Raising a lower bound a few operators at a time: two S–H σ bonds and one lone pair of hydrogen sulfide with its S–H2 and S–H3 bonds stretched to 2.80 Å

Hydrogen sulfide (H₂S, SMILES S), with its S–H2 and S–H3 bonds stretched from 1.33 to 2.80 Å. We keep 6 electrons in 5 atom-centred combinations of RHF/cc-pVDZ orbitals, and freeze the other 12. They are 1 = px(S), 2 = p(S→H2), 3 = s(H2), 4 = p(S→H3), 5 = s(H3).

Let a_p and b_p remove an up and a down electron from orbital p, and E_pq = a_p†a_q + b_p†b_q. Then H = Σ h_pq E_pq + ½ Σ (pq|rs) (E_pq E_rs − δ_qr E_ps) is defined by these rounded integrals, with h_pq = h_qp and (pq|rs) = (qp|rs) = (rs|pq). Any others are set to zero. That can drop small repulsion integrals, apart from their mean field, which we add to h. With that and the rounding, this H is only a model of the active space. Energies are in millihartree.
h11 = −2054, h22 = −2057, h33 = −1397, h44 = −2057, h55 = −1397, h23 = −12, h24 = −8, h25 = −1, h34 = −1, h35 = −4, h45 = −12
(11|11) = 478, (11|22) = 417, (11|33) = 183, (11|44) = 417, (11|55) = 183, (22|22) = 465, (22|33) = 215, (22|44) = 410, (22|55) = 182, (33|33) = 631, (33|44) = 182, (33|55) = 131, (44|44) = 465, (44|55) = 215, (55|55) = 631
(12|12) = 26, (14|14) = 26, (23|23) = 4, (24|24) = 26, (45|45) = 4
(11|23) = −9, (11|45) = −9, (22|23) = −7, (22|45) = −9, (33|23) = −12, (33|24) = 2, (44|23) = −9, (44|45) = −7, (55|24) = 2, (55|45) = −12

E₀ is the lowest energy of this finite-basis H for N↑ = 3 up and N↓ = 3 down electrons. Write u_p = a_p†a_p and d_p = b_p†b_p for the occupations. ⟨H⟩ is linear in the moments, the expectation values of normal-ordered products, which make up the reduced density matrices (RDMs). As H is real, we can take the state to be real, so that a product and its adjoint have the same moment. We also average every state over exchanging up and down, so that ⟨d1⟩ = ⟨u1⟩ and so on. Minimizing ⟨H⟩ over all values of the moments that meet a chosen set of necessary conditions is a semidefinite program, and gives a lower bound (the variational 2-RDM method, or bootstrap).

The N-representability conditions that we impose are:
- Sum rules: ⟨(N↑ − 3)X⟩ = ⟨(N↓ − 3)X⟩ = 0, where X is 1, a_p†a_q or b_p†b_q.
- Box bounds: a product of occupations has a moment between 0 and 1, and any other moment is within ±0.5.
- ⟨A†A⟩ ≥ 0 for each single operator A that is a product of one or two creators or annihilators.
- The square O†O has ⟨O†O⟩ ≥ 0 for every real combination O of the operators in a chosen basis, so that their moment matrix ⟨A†B⟩ is positive semidefinite. It has a block for each way of changing N↑ and N↓, up to exchanging them: a†a (with b†b and 1), a†b, aa, ba, a†a†, a†b†, a and a†. Complete blocks give the P (pair), Q (hole pair) and G (particle–hole) conditions.

This H is small enough to diagonalize, so we do that first. To make a trial state, we take the main kets of the exact lowest state, and optimize and round their amplitudes. This trial state, which we don't normalize, gives an upper bound. In its kets, pq creates the singlet pair a_p†b_q† + a_q†b_p†, and pp creates a_p†b_p†.
ψ = 50|11 23 45⟩ + 16|11 24 35⟩ + 12|11 22 45⟩ + 12|11 23 44⟩ + 10|11 23 55⟩ + 10|11 33 45⟩ + 4|11 22 55⟩ + 4|11 33 44⟩ + 3|11 22 44⟩
Its energy is U ≈ −6918.815, and its correlation energy, counted from the determinant of its most occupied natural orbitals, is 196. The orbitals hold 2.00, 1.01, 0.99, 1.01 and 0.99 electrons. By the gap we mean U minus the lower bound, and by a gain or loss a rise or fall of the lower bound. We also solve with complete blocks beforehand, and use that bound and E₀ to judge our progress and decide when to stop.

We start from an empty basis, and add 40 operators by a quick search that, after each solve, takes the candidate with the highest estimated gain per operator. That gives this basis:
Block a†a: u1, a1†a4, a2†a1, a3†a1, u3, a4†a2, u4, b1†b4, b2†b1, d3, b4†b2, b4†b5, b5†b4, d5
Block a†b: a2†b1, a3†b1, a4†b2, a5†b2, a5†b3
Block aa: a4a2, a5a2, a4a3
Block ba: b3a2, b3a3, b4a4, b5a4, b5a5
Block a†a†: a2†a5†, a3†a4†, a3†a5†
Block a†b†: a1†b1†, a2†b2†, a2†b3†, a2†b4†, a3†b2†, a3†b3†, a4†b2†, a4†b4†, a4†b5†, a5†b5†
The bound is then −7037.9.

At each step we look for single operators or small groups that would rule out the current minimizer, and shortlist them, mainly by cheap estimates that use ψ. We try each candidate by solving again, and keep the one that raises the bound most per operator. Those that we show or work through are picked afterwards: the winner, and a sample that favours large gains and violations. Choices are made before rounding, and ties or very near ties are broken arbitrarily. Gains, losses and computed bounds follow from the rounded gaps, so a very small gain or loss shows as zero. Moments, matrix entries, weights and other diagnostics are each rounded from unrounded values, so they can disagree in the last digits, or show as zero when small. Numbers are computed in floating point unless they are called proved. Proved bounds are rounded outwards, and the windows between them come from the printed numbers, as do percentages. By the minimizer we mean the optimal moments, taken near their analytic centre if they aren't unique.

In tables, O combines the new operators, and perhaps some already in the basis, so that its square has a negative average at the minimizer.

Steps 1 to 4, showing only what we keep:
step | gap | add | O | ⟨O†O⟩ | in ψ | gain
1 | 119.1 | u2 | u2 − d5 − 0.8 d3 + 0.6 u1 | −0.79 | 0.32 | 43.9
2 | 75.2 | a2†a3 | u1 − 0.9 u3 − 0.9 d3 + 0.6 u4 − 0.5 a2†a3 − 0.5 d5 | −0.12 | 0.081 | 7.7
3 | 67.5 | a1†b2†, a2†b1† | a1†b2† + a2†b1† | −1.0 | 0 | 19.0
4 | 48.5 | b4a5 | b5a5 − 0.9 b5a4 − 0.9 b4a5 | −0.50 | 1.0 | 7.4

The dual solution is a certificate: it writes ⟨H⟩ as the bound plus nonnegative terms, such as weighted squares. A term's slack is its value in ψ, so the slacks add up to the gap and show where the bound, or ψ, falls short. In a tight certificate, an operator's square can therefore have a large weight only if the operator nearly annihilates ψ. A certificate's split into squares isn't unique, so squares that we quote in different places can come from different splits.

Step 5. The gap is 41.1. We try 31 candidates, and show 6.
Slack in each block or other part of the certificate, leaving out any that rounds to zero: box bounds 12.0, single operators 2.6, a†a 14.7, a†b 1.6, ba 4.7, a†b† 5.5.
Terms with most slack, taking at most one from each block: 16(0.5 − ⟨a3†a5⟩) has 8; the square of d3 + 0.93 d5 − 0.85 u1 − 0.7 u4 + … with weight 61 has 6.
The off-diagonal moments that lower the minimizer's energy most, relative to ψ, are ⟨a1†b4†b1a4⟩ = −0.44 (0.00 in ψ; coefficient 52 in ⟨H⟩, counting every term with this moment), ⟨a3†a5⟩ = 0.5 (0.00 in ψ; coefficient −16 in ⟨H⟩) and ⟨a1†b2†b1a2⟩ = −0.14 (0.00 in ψ; coefficient 52 in ⟨H⟩).
add | O | ⟨O†O⟩ | in ψ | gain
1 | u2 + 0.9 u3 − 0.9 d5 + 0.8 u1 − 1 | −0.047 | 0.29 | 3.9
u5 | d5 − 0.5 u1 − 0.5 u2 + 0.5 u5 − 0.4 u3 − 0.2 b5†b4 | −0.066 | 0.12 | 3.9
b5†b3 | b5†b3 − 0.7 d5 | −0.23 | 0.43 | 1.0
a3†b2 | a4†b2 + 0.9 a3†b2 | −0.74 | 0.36 | 1.5
b4a2 | b4a2 − 0.7 b3a2 − 0.7 b4a5 | −0.52 | 0.63 | 3.6
a5†b4† | a4†b5† − a5†b4† | −0.77 | 0.058 | 2.0
We keep the constant.

Step 6. The gap is 37.2. We try 30 candidates, and show 10.
The minimizer has ⟨u4⟩ = 0.86 (0.51 in ψ), ⟨u5⟩ = 0.52, ⟨u4d5⟩ = 0.48 and ⟨a4†b5†b4a5⟩ = 0.33. For O = a4†b5† − a5†b4†,
⟨O†O⟩ = 2[1 − ⟨u4⟩ − ⟨u5⟩ + ⟨u4d5⟩] − 2⟨a4†b5†b4a5⟩ = 0.20 − 0.66 = −0.46, against 0.058 in ψ.
Adding a5†b4† gains 0.7.
Other candidates:
add | O | ⟨O†O⟩ | in ψ | gain
a3†a2 | a4†a2 + 0.7 a3†a2 − 0.5 u3 | −0.36 | 0.39 | 3.0
a3†a5 | a3†a5 − 0.7 u3 | −0.27 | 0.43 | 1.7
b3†b5 | b3†b5 + 0.7 b4†b5 − 0.6 d3 | −0.64 | 0.50 | 1.8
a3†b2 | a3†b2 + a4†b2 | −0.79 | 0.38 | 1.5
a3a2 | a3a2 − 0.8 a5a2 | −0.36 | 0.13 | 0.0
b2a2 | b2a2 − 0.7 b3a2 + 0.7 b3a3 | −0.18 | 0.033 | 2.8
b4a2 | b4a2 − 0.7 b3a2 − 0.7 b4a5 | −0.49 | 0.63 | 3.4
a5†b3† | a3†b3† + 0.9 a5†b3† + 0.6 a2†b3† | −0.47 | 0.20 | 0.1
a2†, a3†, a5† | a5† + 0.9 a2† + 0.8 a3† | −0.91 | 0.91 | 3.1
We keep b4a2, which takes a pair from p(S→H2) and p(S→H3). The new certificate has b4a2 in the square of b5a5 + 0.49 b3a3 − 0.19 b3a2 + 0.07 b4a2 + …, with weight 146.

If a square averages to −v at the minimizer, forcing it up to zero should raise the bound by about kv²/2, where k is its stiffness. A new operator often gains more than that, since it allows other squares too. One extra solve gives the stiffness of every square: 1/k = gᵀ(∇²Φ)⁻¹g, where g is the gradient of that average with respect to the independent moments, and Φ = −μ Σ log det is the interior-point solver's barrier, summed over the blocks and scalar inequalities, at the central path's point with μ = gap/200. These estimates can be a poor guide, so we leave them out at steps where box bounds account for much of the gap.

Step 7. The gap is 33.8. We try 32 candidates, and show 12.
(a) The minimizer has ⟨a3†a5⟩ = 0.5 (0.00 in ψ; coefficient −16 in ⟨H⟩), ⟨u3⟩ = 0.51, ⟨u5⟩ = 0.52 and ⟨u3u5⟩ = 0.35. For O = b5†b3 − 0.7 d5,
⟨O†O⟩ = [⟨u3⟩ − ⟨u3u5⟩] + 0.49⟨u5⟩ − 1.4⟨a3†a5⟩ = 0.16 + 0.25 − 0.70 = −0.29, against 0.43 in ψ.
Adding b5†b3 would give the enlarged matrix the lowest eigenvalue −0.36, whose eigenvector's square has stiffness 7.7, which suggests a gain of 0.5. It gains 1.6.
(b) The minimizer has ⟨a1†b4†b1a4⟩ = −0.42 (0.00 in ψ; coefficient 52 in ⟨H⟩), ⟨u4⟩ = 0.86 (0.51 in ψ), ⟨u1⟩ = 0.57 and ⟨u1d4⟩ = 0.43. For O = a1†b4† + a4†b1†,
⟨O†O⟩ = 2[1 − ⟨u1⟩ − ⟨u4⟩ + ⟨u1d4⟩] + 2⟨a1†b4†b1a4⟩ = 0.00 − 0.84 = −0.84, against 0 in ψ.
Adding a1†b4† and a4†b1† would give eigenvalue −0.44 and stiffness 7.6, so we expect 0.7. They gain 8.6, and separately they gain 0.0 and 0.0.
(c) The minimizer has ⟨d2a2†a3⟩ = 0.25 (0.12 in ψ; coefficient −28 in ⟨H⟩), ⟨d3a2†a3⟩ = 0.16 (0.10 in ψ; coefficient −48 in ⟨H⟩), ⟨u2d2⟩ = 0.08, ⟨u2d3⟩ = 0.42, ⟨u3d3⟩ = 0.06 and ⟨a2†b2†b3a3⟩ = 0.00. For O = b2a2 − 0.7 b3a2 + 0.7 b3a3,
⟨O†O⟩ = ⟨u2d2⟩ + 0.49⟨u2d3⟩ + 0.49⟨u3d3⟩ − 1.4⟨d2a2†a3⟩ + 1.4⟨a2†b2†b3a3⟩ − 0.98⟨d3a2†a3⟩ = 0.080 + 0.206 + 0.029 − 0.350 + 0.000 − 0.157 = −0.192, against 0.033 in ψ.
Adding b2a2 would give eigenvalue −0.11 and stiffness 180, so we expect 1.1. It gains 2.6.
Gains from other candidates: a3†a2 → 2.5; a3†a5, a5†a3 and b3†b5 → 7.2; a4†a5 → 0.7; d2 → 1.8; b3†b5 → 1.5; a4†a5† → 0.1; a4†b3† → 0.1; a5†b4† → 0.8; a2†, a3† and a5† → 1.7.
We keep a1†b4† and a4†b1†. Since a1†b4† puts an electron into the nearly full px(S), it nearly annihilates ψ, and its square averages to about 0 there. The new certificate has a1†b4† in the square of a1†b4† + 0.85 a4†b1† + …, with weight 31, and its cross terms with a1†b4† supply all of the coefficient 52 of ⟨a1†b4†b1a4⟩ in ⟨H⟩.

Step 8. The gap is 25.20. We try 31 candidates, and show 12.
Terms with most slack: 16(0.5 − ⟨a3†a5⟩) has 8; the square of d5 − 0.94 u4 + 0.84 d3 − 0.68 u1 + … with weight 65 has 3.3.
(a) The minimizer has ⟨a3†a5⟩ = 0.5 (0.00 in ψ; coefficient −16 in ⟨H⟩), ⟨u3⟩ = 0.51, ⟨u5⟩ = 0.51 and ⟨u3u5⟩ = 0.36. For O = b3†b5 − 0.7 d3,
⟨O†O⟩ = [⟨u5⟩ − ⟨u3u5⟩] + 0.49⟨u3⟩ − 1.4⟨a3†a5⟩ = 0.15 + 0.25 − 0.70 = −0.30, against 0.43 in ψ.
Adding b3†b5 gains 3.46.
(b) The minimizer has ⟨u2⟩ = 0.53, ⟨a2†a3⟩ = 0.27 and ⟨a2†a5⟩ = 0.11. For O = a3† + 0.9 a5† + 0.6 a2†,
⟨O†O⟩ = [1 − ⟨u3⟩] + 0.81[1 − ⟨u5⟩] + 0.36[1 − ⟨u2⟩] − 1.8⟨a3†a5⟩ − 1.2⟨a2†a3⟩ − 1.08⟨a2†a5⟩ = 0.49 + 0.40 + 0.17 − 0.90 − 0.32 − 0.12 = −0.28, against 0.83 in ψ.
Adding a2†, a3† and a5† gains 1.28.
(c) For O = b5†b3 − 0.7 d5,
⟨O†O⟩ = [⟨u3⟩ − ⟨u3u5⟩] + 0.49⟨u5⟩ − 1.4⟨a3†a5⟩ = 0.15 + 0.25 − 0.70 = −0.30, against 0.43 in ψ.
Adding b5†b3 gains 3.56.
Gains from other candidates: a3†a2 → 3.49; a3†a5 → 3.53; a5†a3 → 3.48; b2†b3 → 1.30; a3a2 → 0.00; b2a2 → 2.06; b3a5 → 0.00; a1†b3† → 0.00; a3†, a4† and a5† → 1.23.
We keep b5†b3, which moves an electron from s(H2) to s(H3). The new certificate has b5†b3 in the square of b5†b3 + 0.64 d3 − 0.39 d5 − 0.56 + …, with weight 8.4, and its cross terms with b5†b3 supply all of the coefficient −16 of ⟨a3†a5⟩ in ⟨H⟩.

Step 9. The gap is 21.64. We try 29 candidates, and show 11.
(a) The minimizer has ⟨a3†a5⟩ = 0.391 (0.00 in ψ; coefficient −16 in ⟨H⟩), ⟨u2⟩ = 0.533, ⟨u3⟩ = 0.510, ⟨u2u3⟩ = 0.043, ⟨u3u5⟩ = 0.14 and ⟨u2a3†a5⟩ = 0.261. For O = d3 + 0.7 d2 + 0.6 b5†b3 − 1.1,
⟨O†O⟩ = ⟨u3⟩ + 0.49⟨u2⟩ + 0.36[⟨u3⟩ − ⟨u3u5⟩] + 1.21 + 1.4⟨u2u3⟩ − 2.2⟨u3⟩ + 0.84⟨u2a3†a5⟩ − 1.54⟨u2⟩ − 1.32⟨a3†a5⟩ = 2.114 (diagonal) − 2.180 (cross terms) = −0.066, against 0.19 in ψ.
Adding d2 would give eigenvalue −0.088 and stiffness 10, so we expect 0.04. It gains 1.52.
(b) The minimizer has ⟨d3a3†a5⟩ = 0.38 (0.00 in ψ; coefficient 0 in ⟨H⟩), ⟨u5⟩ = 0.51 and ⟨a3†b3†b5a5⟩ = 0. For O = u3 − 0.8 a3†a5 − 0.8 b5†b3,
⟨O†O⟩ = ⟨u3⟩ + 0.64[⟨u5⟩ − ⟨u3u5⟩] + 0.64[⟨u3⟩ − ⟨u3u5⟩] − 1.6⟨a3†a5⟩ − 1.6⟨d3a3†a5⟩ + 1.28⟨a3†b3†b5a5⟩ = 0.51 + 0.24 + 0.24 − 0.63 − 0.61 + 0.00 = −0.25, against 0.74 in ψ.
Adding a3†a5 would give eigenvalue −0.24 and stiffness 6.4, so we expect 0.18. It gains 2.47.
Gains from other candidates: b3†b5 → 2.99; d4 → 0.83; a3†b3 → 0.27; b5a3 → 2.17; a4†a5† → 0.45; a1†b3† → 0.00; a2†b5† → 0.30; a3†b5† → 3.05; a5†b3† → 3.05.
We keep a3†b5†, which puts a pair into s(H2) and s(H3).

Step 10. The gap is 18.59. We try 30 candidates, and show 12.
Slack by part: single operators 1.1, a†a 6.0, a†b 2.5, ba 2.7, a†a† 0.4, a†b† 5.9.
Terms with most slack: the square of d5 − 0.93 u4 + 0.78 d3 − 0.62 u1 + … with weight 62 has 3.2; the square of a4†b2† + 0.98 a2†b4† − 0.68 a2†b2† − 0.42 a1†b1† + … with weight 17 has 2.5; the square of a4†b2 + 0.98 a5†b3 + 0.06 a5†b2 with weight 5.3 has 2.5.
(a) The minimizer has ⟨d5a3†a4⟩ = 0.38 (0.00 in ψ; coefficient 0 in ⟨H⟩), ⟨u4⟩ = 0.50, ⟨u5⟩ = 0.50, ⟨u2d4⟩ = 0.23, ⟨u3d5⟩ = 0.21, ⟨u4d5⟩ = 0.45, ⟨a2†b5†b4a3⟩ = 0.30 and ⟨a2†b5†b4a4⟩ = −0.06. For O = a4†b5 + 0.9 a3†b5 + 0.4 a2†b4,
⟨O†O⟩ = [⟨u5⟩ − ⟨u4d5⟩] + 0.81[⟨u5⟩ − ⟨u3d5⟩] + 0.16[⟨u4⟩ − ⟨u2d4⟩] − 1.8⟨d5a3†a4⟩ − 0.8⟨a2†b5†b4a4⟩ − 0.72⟨a2†b5†b4a3⟩ = 0.05 + 0.23 + 0.04 − 0.68 + 0.05 − 0.22 = −0.53, against 0.30 in ψ.
Adding a2†b4, a3†b5 and a4†b5 would give eigenvalue −0.26 and stiffness 23, so we expect 0.78. They gain 1.15, and separately they gain 0.00, 0.00 and 0.00.
(b) The minimizer has ⟨a2†b4†b2a4⟩ = −0.20 (−0.12 in ψ; coefficient 52 in ⟨H⟩) and ⟨u2a3†a4⟩ = 0.15 (0.00 in ψ; coefficient 0 in ⟨H⟩). For A = a4†a2, B = b4†b2, C = a3†a2 and D = u3,
⟨A†A⟩ = ⟨u2⟩ − ⟨u2u4⟩ = 0.216
⟨A†B⟩ = ⟨a2†b4†b2a4⟩ = −0.198, ⟨B†B⟩ = ⟨u2⟩ − ⟨u2u4⟩ = 0.216
⟨A†C⟩ = −⟨u2a3†a4⟩ = −0.145, ⟨B†C⟩ = ⟨a2†b3†b2a4⟩ = 0.014, ⟨C†C⟩ = ⟨u2⟩ − ⟨u2u3⟩ = 0.49
⟨A†D⟩ = ⟨u3a2†a4⟩ = 0.056, ⟨B†D⟩ = ⟨d3a2†a4⟩ = −0.019, ⟨C†D⟩ = ⟨a2†a3⟩ = 0.26, ⟨D†D⟩ = ⟨u3⟩ = 0.51
So O = A + 0.8B + 0.4C − 0.3D has ⟨O†O⟩ = −0.032, against 0.18 in ψ.
Adding a3†a2 would give eigenvalue −0.095 and stiffness 5.6, so we expect 0.03. It gains 2.16.
Gains from other candidates: a3†a4 and a4†a3 → 1.27; a4†a5 → 0.74; b3†b2 → 1.69; a5†b4 → 0.75; b2a2 → 2.05; b5a3 → 1.02; b2a4 → 0.24; b3a5 → 1.04; a4†a5† → 0.39; a3†b4† → 0.01.
We keep a3†a2, which moves an electron from p(S→H2) to s(H2).

Step 11. The gap is 16.43. We try 29 candidates, and show 7.
Off the diagonal, the energy is lowered most by ⟨a2†b4†b2a4⟩ = −0.31 (−0.12 in ψ; coefficient 52 in ⟨H⟩), ⟨u4a2†a3⟩ = 0.23 (0.11 in ψ; coefficient −36 in ⟨H⟩), ⟨u1a4†a5⟩ = 0.34 (0.22 in ψ; coefficient −36 in ⟨H⟩) and ⟨a3†a5⟩ = 0.20 (0.00 in ψ; coefficient −16 in ⟨H⟩).
add | lowest eigenvector of the enlarged matrix | eigenvalue −v | eigenvector's square in ψ | k | kv²/2 | gain
a3†a4 | 0.7 a3†a4 − 0.5 d5 − 0.4 u1 + 0.3 u4 + … | −0.40 | 0.24 | 11 | 0.88 | 2.51
a4†a3 | 0.7 a4†a3 − 0.5 d5 − 0.4 u1 + 0.2 u3 + … | −0.41 | 0.23 | 10 | 0.84 | 1.69
a5†b4 | 0.7 a5†b4 + 0.7 a5†b3 + 0.1 a4†b2 − 0.1 a5†b2 | −0.25 | 0.15 | 57 | 1.8 | 0.88
b3a5 | 0.7 b3a5 − 0.6 b4a5 + 0.3 b4a4 − 0.2 b3a3 + … | −0.36 | 0.17 | 8.0 | 0.52 | 1.76
a1†a3†, a1†a4† | 0.7 a1†a3† − 0.7 a1†a4† | −0.31 | 0 | 25 | 1.2 | 0.81
a4†a5† | 0.7 a4†a5† + 0.6 a3†a5† + 0.2 a2†a5† + 0.08 a3†a4† | −0.32 | 0.12 | 30 | 1.5 | 1.16
a3†b4† | 0.6 a3†b4† + 0.5 a3†b3† + 0.5 a4†b4† − 0.2 a2†b2† + … | −0.21 | 0.088 | 2.5 | 0.06 | 0.26
We keep a3†a4, which moves an electron from p(S→H3) to s(H2).

Step 12. The gap is 13.92. We try 29 candidates, and show 10.
Slack by part: single operators 0.8, a†a 6.6, aa 0.1, ba 1.8, a†a† 0.4, a†b† 4.2.
(a) The minimizer has ⟨d1a2†a3⟩ = 0.06 (0.22 in ψ; coefficient −36 in ⟨H⟩). For A = d3, B = u1, C = u3 and D = b3†b2,
⟨A†A⟩ = ⟨u3⟩ = 0.506
⟨A†B⟩ = ⟨u1d3⟩ = 0.506, ⟨B†B⟩ = ⟨u1⟩ = 0.95
⟨A†C⟩ = ⟨u3d3⟩ = 0.047, ⟨B†C⟩ = ⟨u1u3⟩ = 0.471, ⟨C†C⟩ = ⟨u3⟩ = 0.51
⟨A†D⟩ = ⟨a2†a3⟩ = 0.253, ⟨B†D⟩ = ⟨d1a2†a3⟩ = 0.057, ⟨C†D⟩ = ⟨d3a2†a3⟩ = 0.144, ⟨D†D⟩ = ⟨u2⟩ − ⟨u2u3⟩ = 0.49
So O = A − 0.9B + 0.8C − 0.6D has ⟨O†O⟩ = −0.12, against 0.11 in ψ.
Adding b3†b2 would give eigenvalue −0.10 and stiffness 4.8, so we expect 0.02. It gains 2.32.
(b) The minimizer has ⟨u5a2†a3⟩ = 0.02 (0.11 in ψ; coefficient 0 in ⟨H⟩) and ⟨a3†a4⟩ = 0.04 (0.00 in ψ; coefficient −4 in ⟨H⟩). For A = a4†a5†, B = a2†a5† and C = a3†a5†,
⟨A†A⟩ = 1 − ⟨u4⟩ − ⟨u5⟩ + ⟨u4u5⟩ = 0.01
⟨A†B⟩ = −⟨a2†a4⟩ + ⟨u5a2†a4⟩ = −0.03, ⟨B†B⟩ = 1 − ⟨u2⟩ − ⟨u5⟩ + ⟨u2u5⟩ = 0.22
⟨A†C⟩ = −⟨a3†a4⟩ + ⟨u5a3†a4⟩ = −0.05, ⟨B†C⟩ = −⟨a2†a3⟩ + ⟨u5a2†a3⟩ = −0.23, ⟨C†C⟩ = 1 − ⟨u3⟩ − ⟨u5⟩ + ⟨u3u5⟩ = 0.24
So O = A + 0.8B + 0.8C has ⟨O†O⟩ = −0.12, against 0.19 in ψ.
Adding a4†a5† would give eigenvalue −0.056 and stiffness 39, so we expect 0.06. It gains 0.13.
Gains from other candidates: a2†a5 → 0.12; a5†a2 → 0.17; a5†a4 → 0.59; b5†b2 → 0.11; a2†b3 → 0.19; b2a2 → 1.86; b2a3 and b5a3 → 0.92; a2†b5† → 0.10.
We keep b3†b2, which moves an electron from p(S→H2) to s(H2).

Step 13. The gap is 11.60. We try 30 candidates, and show 9.
Terms with most slack: the square of u3 + 0.61 d3 + 0.36 u2 − 1.19 + … with weight 237 has 3.3; the square of a4†b2† + 0.99 a2†b4† + 0.18 a4†b4† − 0.12 a5†b5† + … with weight 20 has 2.4.
(a) The minimizer has ⟨a2†a5⟩ = 0.178 (0.00 in ψ; coefficient −4 in ⟨H⟩), ⟨u2⟩ = 0.532, ⟨u5⟩ = 0.50, ⟨u2d2⟩ = 0.08, ⟨u2d5⟩ = 0.25, ⟨u5d5⟩ = 0.04, ⟨d2a2†a5⟩ = 0.03, ⟨d5a2†a5⟩ = 0.03 and ⟨a2†b2†b5a5⟩ = −0.01. For O = a2†b2† + 0.8 a2†b5† + 0.8 a5†b5†,
⟨O†O⟩ = [1 − 2⟨u2⟩ + ⟨u2d2⟩] + 0.64[1 − ⟨u2⟩ − ⟨u5⟩ + ⟨u2d5⟩] + 0.64[1 − 2⟨u5⟩ + ⟨u5d5⟩] + 1.6[⟨d2a2†a5⟩ − ⟨a2†a5⟩] + 1.6⟨a2†b2†b5a5⟩ + 1.28[⟨d5a2†a5⟩ − ⟨a2†a5⟩] = 0.02 + 0.14 + 0.03 − 0.24 − 0.02 − 0.19 = −0.26, against 0.27 in ψ.
Adding a2†b5† would give eigenvalue −0.21 and stiffness 2.1, so we expect 0.05. It gains 0.21.
(b) The minimizer has ⟨d2a3†a5⟩ = 0.083 (0.00 in ψ; coefficient 0 in ⟨H⟩), ⟨d2a2†a3⟩ = 0.190 (0.12 in ψ; coefficient −28 in ⟨H⟩), ⟨u3a2†a5⟩ = 0.13 (0.00 in ψ; coefficient 0 in ⟨H⟩), ⟨u3⟩ = 0.496, ⟨u2u3⟩ = 0.03, ⟨u2d3⟩ = 0.466 and ⟨u3u5⟩ = 0.22. For O = u2 − 0.9 d3 − 0.5 b2†b3 − 0.5 b5†b3,
⟨O†O⟩ = ⟨u2⟩ + 0.81⟨u3⟩ + 0.25[⟨u3⟩ − ⟨u2u3⟩] + 0.25[⟨u3⟩ − ⟨u3u5⟩] − 1.8⟨u2d3⟩ − ⟨d2a2†a3⟩ − ⟨d2a3†a5⟩ − 0.5⟨u3a2†a5⟩ = 1.119 (diagonal) − 1.177 (cross terms) = −0.058, against 0.15 in ψ.
Adding b2†b3 would give eigenvalue −0.071 and stiffness 15, so we expect 0.04. It gains 1.17.
Gains from other candidates: a4†a5 → 1.11; b1†b5 → 0.00; a2†b3 → 0.11; b2a2 → 0.61; b2a4 → 0.24; a1†b3† → 0.32; a3†b1† → 0.32.
We keep b2†b3, which moves an electron from s(H2) to p(S→H2).

Step 14. The gap is 10.43. We try 31 candidates, and show 8.
Off the diagonal, the energy is lowered most by ⟨a2†b4†b2a4⟩ = −0.30 (−0.12 in ψ; coefficient 52 in ⟨H⟩), ⟨d4a2†a3⟩ = 0.18 (0.12 in ψ; coefficient −36 in ⟨H⟩), ⟨u4a2†a3⟩ = 0.17 (0.11 in ψ; coefficient −36 in ⟨H⟩) and ⟨d2a4†a5⟩ = 0.16 (0.12 in ψ; coefficient −36 in ⟨H⟩).
add | eigenvector | −v | in ψ | k | kv²/2 | gain
a2†a4 | 0.4 a3†a4 + 0.4 a2†a4 + 0.4 d3 − 0.4 b3†b2 + … | −0.038 | 0.11 | 86 | 0.06 | 0.33
a5†a2, d4 | 0.5 d4 − 0.5 a5†a2 − 0.3 a4†a2 − 0.3 u2 + … | −0.11 | 0.10 | 2.6 | 0.02 | 0.37
a2†b3, a2†b4, a5†b4 | 0.6 a5†b4 − 0.6 a2†b3 − 0.4 a4†b2 + 0.3 a2†b4 + … | −0.16 | 0.11 | 23 | 0.29 | 0.23
b5a2 | 0.5 b5a2 − 0.5 b5a5 + 0.4 b3a3 + 0.4 b4a4 + … | −0.12 | 0.083 | 1.8 | 0.01 | 0.11
b5a3 | 0.8 b3a3 − 0.4 b5a3 − 0.3 b3a2 + 0.2 b5a5 + … | −0.053 | 0.039 | 17 | 0.02 | 0.05
b2a4 | 0.6 b5a5 + 0.5 b2a4 + 0.5 b4a2 − 0.3 b4a4 + … | −0.021 | 0.049 | 410 | 0.09 | 0.22
a1†b3† | 0.7 a1†b2† + 0.7 a1†b3† + 0.1 a1†b4† + 0.03 a4†b1† + … | −0.049 | 0 | 28 | 0.03 | 0.19
a2†b5† | 0.5 a2†b5† + 0.5 a3†b3† + 0.4 a4†b4† + 0.3 a5†b5† + … | −0.11 | 0.071 | 3.0 | 0.02 | 0.17
We keep a2†a4, which moves an electron from p(S→H3) to p(S→H2).

Step 15, showing only what we keep:
step | gap | add | O | ⟨O†O⟩ | in ψ | gain
15 | 10.10 | b3†b5 | a3†a2 − 0.8 b3†b2 + 0.7 b3†b5 − 0.4 u3 | −0.12 | 0.18 | 0.47

Step 16. The gap is 9.63. We try 40 candidates, and show 5.
Slack by part: a†a 5.7, ba 0.4, a†b† 3.5.
Gains from some candidates: a4†a3 → 0.06; a5†a2 → 0.08; a2†a3† → 0.09; a1†b5† → 0.01; a5†b4† → 0.20.
A larger group can help where its members can't. So when progress is slow, we may also add many of a block's operators at once, and repeatedly drop those that the certificate needs least. Of the groups along the way that are small enough for one step (never over 14) and keep over 15% of the gain that the pruning starts with, we take the one that gains most per operator. Blocks that are hardly violated or lack fewer than four operators are left out. A dash means that the operators added gain too little to be worth pruning, or that pruning left no such group.
block | lowest eigenvalue if complete | missing operators | gain from all | group left by pruning | its gain | per operator
a†a | −0.15 | 27 | 3.00 | a4†a3, u5, b2†b4 | 1.56 | 0.52
a†b | −0.22 | 20 | 0.92 | a1†b2, a1†b3, a2†b2, a2†b3, a2†b5, a3†b2, a3†b3, a3†b5, a4†b4, a4†b5, a5†b4 | 0.71 | 0.065
aa | −0.034 | 7 | 0.03 | – | – | –
ba | −0.13 | 18 | 0.38 | – | – | –
a†a† | −0.052 | 7 | 0.26 | – | – | –
a†b† | −0.17 | 10 | 0.61 | a3†b1†, a3†b4†, a5†b1†, a5†b2†, a5†b4† | 0.61 | 0.12
We keep a4†a3, u5 and b2†b4.

Steps 17 and 18, showing only what we keep:
step | gap | add | O | ⟨O†O⟩ | in ψ | gain
17 | 8.07 | d2 | (no short one found with round coefficients and a sizeable violation) | – | – | 0.26
18 | 7.81 | a5†a4 | (no short one found with round coefficients and a sizeable violation) | – | – | 0.27

Step 19. The gap is 7.54. We try 45 candidates, and show 6.
Terms with most slack: the square of u3 − 0.92 a2†a4 + 0.84 d5 − 1.41 + … with weight 14 has 2.0; the square of a4†a5† with weight 27 has 0.8.
Off the diagonal, the energy is lowered most by ⟨a2†b4†b2a4⟩ = −0.16 (−0.12 in ψ; coefficient 52 in ⟨H⟩), ⟨u2a4†a5⟩ = 0.15 (0.11 in ψ; coefficient −36 in ⟨H⟩), ⟨a1†b2†b1a2⟩ = −0.024 (0.000 in ψ; coefficient 52 in ⟨H⟩) and ⟨a4†a5⟩ = 0.248 (0.223 in ψ; coefficient −48 in ⟨H⟩).
Gains from some candidates: a4†a5 → 0.15; a5†a2 → 0.13; a5†a3 → 0.10; a2†b3 and a4†b5 → 0.09; a1†a2† and a1†a5† → 0.11; a2†a3† → 0.17.
We again try pruning whole blocks.
block | lowest eigenvalue if complete | missing operators | gain from all | group left by pruning | its gain | per operator
a†a | −0.13 | 22 | 0.91 | a5†a2, b2†b5 | 0.64 | 0.32
a†b | −0.14 | 20 | 0.48 | a1†b2, a1†b3, a2†b2, a2†b3, a2†b5, a3†b2, a3†b3, a3†b5, a4†b3, a4†b4, a4†b5, a5†b4, a5†b5 | 0.44 | 0.034
ba | −0.032 | 18 | 0.12 | – | – | –
a†a† | −0.080 | 7 | 0.24 | – | – | –
a†b† | −0.053 | 10 | 0.26 | – | – | –
We keep a5†a2 and b2†b5.

Step 20, showing only what we keep:
step | gap | add | O | ⟨O†O⟩ | in ψ | gain
20 | 6.90 | a2†b3, a4†b5 | a2†b3 + a4†b5 | −0.31 | 0.078 | 0.43

With 26 operators added, the bound is −6925.29 and the gap is 6.47. We stop here to keep the program small.

To judge what completing one block would gain, we can add up kv²/2 over the negative eigenvectors that it would have at the last minimizer:
block | lowest eigenvalue | Σ kv²/2 | gain
a†a | −0.10 | 0.01 | 0.63
a†b | −0.22 | 0.37 | 0.66
aa | 0.0046 | 0 | 0.00
ba | −0.17 | 0.03 | 0.30
a†a† | −0.046 | 0.10 | 0.12
a†b† | −0.093 | 0.02 | 0.32
Completing every block, which gives all of P, Q and G, would leave a gap of 4.70. Adding the T1 and T2 conditions as well, ⟨O†O + OO†⟩ ≥ 0 for every cubic O, would leave 0.694.

To see which of the first 18 choices still matter, we take each out of the final basis in turn:
operators | gain when added | loss if removed now
u2 | 43.9 | 0.00
a2†a3 | 7.7 | 0.35
a1†b2†, a2†b1† | 19.0 | 25.7
b4a5 | 7.4 | 0.11
1 | 3.9 | 0.00
b4a2 | 3.4 | 0.01
a1†b4†, a4†b1† | 8.6 | 10.30
b5†b3 | 3.56 | 0.61
a3†b5† | 3.05 | 0.25
a3†a2 | 2.16 | 0.40
a3†a4 | 2.51 | 1.04
b3†b2 | 2.32 | 0.44
b2†b3 | 1.17 | 0.69
a2†a4 | 0.33 | 2.35
b3†b5 | 0.47 | 0.40
a4†a3, u5, b2†b4 | 1.56 | 2.32
d2 | 0.26 | 0.13
a5†a4 | 0.27 | 0.36

Call an orbital full if it holds over 1.5 electrons in ψ, empty if under 0.5, and otherwise half-full. This is what the bound loses when a whole class of operators is taken out of the basis, leaving aside the constant and any linear operators:
takes electrons from | puts them into | operators | loss
full | full | 1 | 0.00
half-full | full | 2 | 0.00
full | half-full | 5 | 0.00
half-full | half-full | 29 | 204.1
half-full, half-full | – | 10 | 0.68
– | half-full, half-full | 13 | 62.2
– | full, full | 1 | 51.7
– | full, half-full | 4 | 26.0

The sum-of-squares certificate for the conditions that we chose, rounded to rational numbers and verified in exact arithmetic, proves E₀ ≥ −6925.29. These are some of its main squares:
weight | operator | slack
314 | u3 + 0.97 d3 + 0.24 d5 − 1.21 + … | 0.8
276 | d5 + 0.94 u5 + 0.27 b4†b5 − 0.98 + … | 0.8
60 | b5a5 + 0.2 b4a4 − 0.16 b4a5 − 0.16 b5a4 + … | 0.1
18 | d3 + 0.71 b2†b3 − 0.54 a2†a3 − 0.48 u2 + … | 1.3
14 | a4†a2 + 0.89 b4†b2 + 0.38 b2†b4 + 0.36 a2†a4 + … | 0.9
11 | a2†a4 + 0.93 b2†b4 + 0.39 u5 + 0.38 u4 + … | 0.8
To see why b5a5 and b4a5 go together, note that b5a5|11 23 55⟩ = b4a5|11 23 45⟩. These kets have amplitudes 10 and 50 in ψ, so they cancel in b5a5 − 0.2 b4a5. Its square averages to 0.0019 in ψ, against 0.024 for b5a5 alone.
Note that d3|11 23 45⟩ = u2|11 23 45⟩. So this ket of ψ is annihilated by d3 − u2. Its square averages to 0.12 in ψ, against 0.49 for d3 alone.

With the trial state, we have proved −6925.29 ≤ E₀ ≤ −6918.81, a window of 6.48, or 3.3% of ψ's correlation energy. Our earlier diagonalization gave E₀ ≈ −6919.31, so the lower bound is off by 5.98 and the upper by 0.50.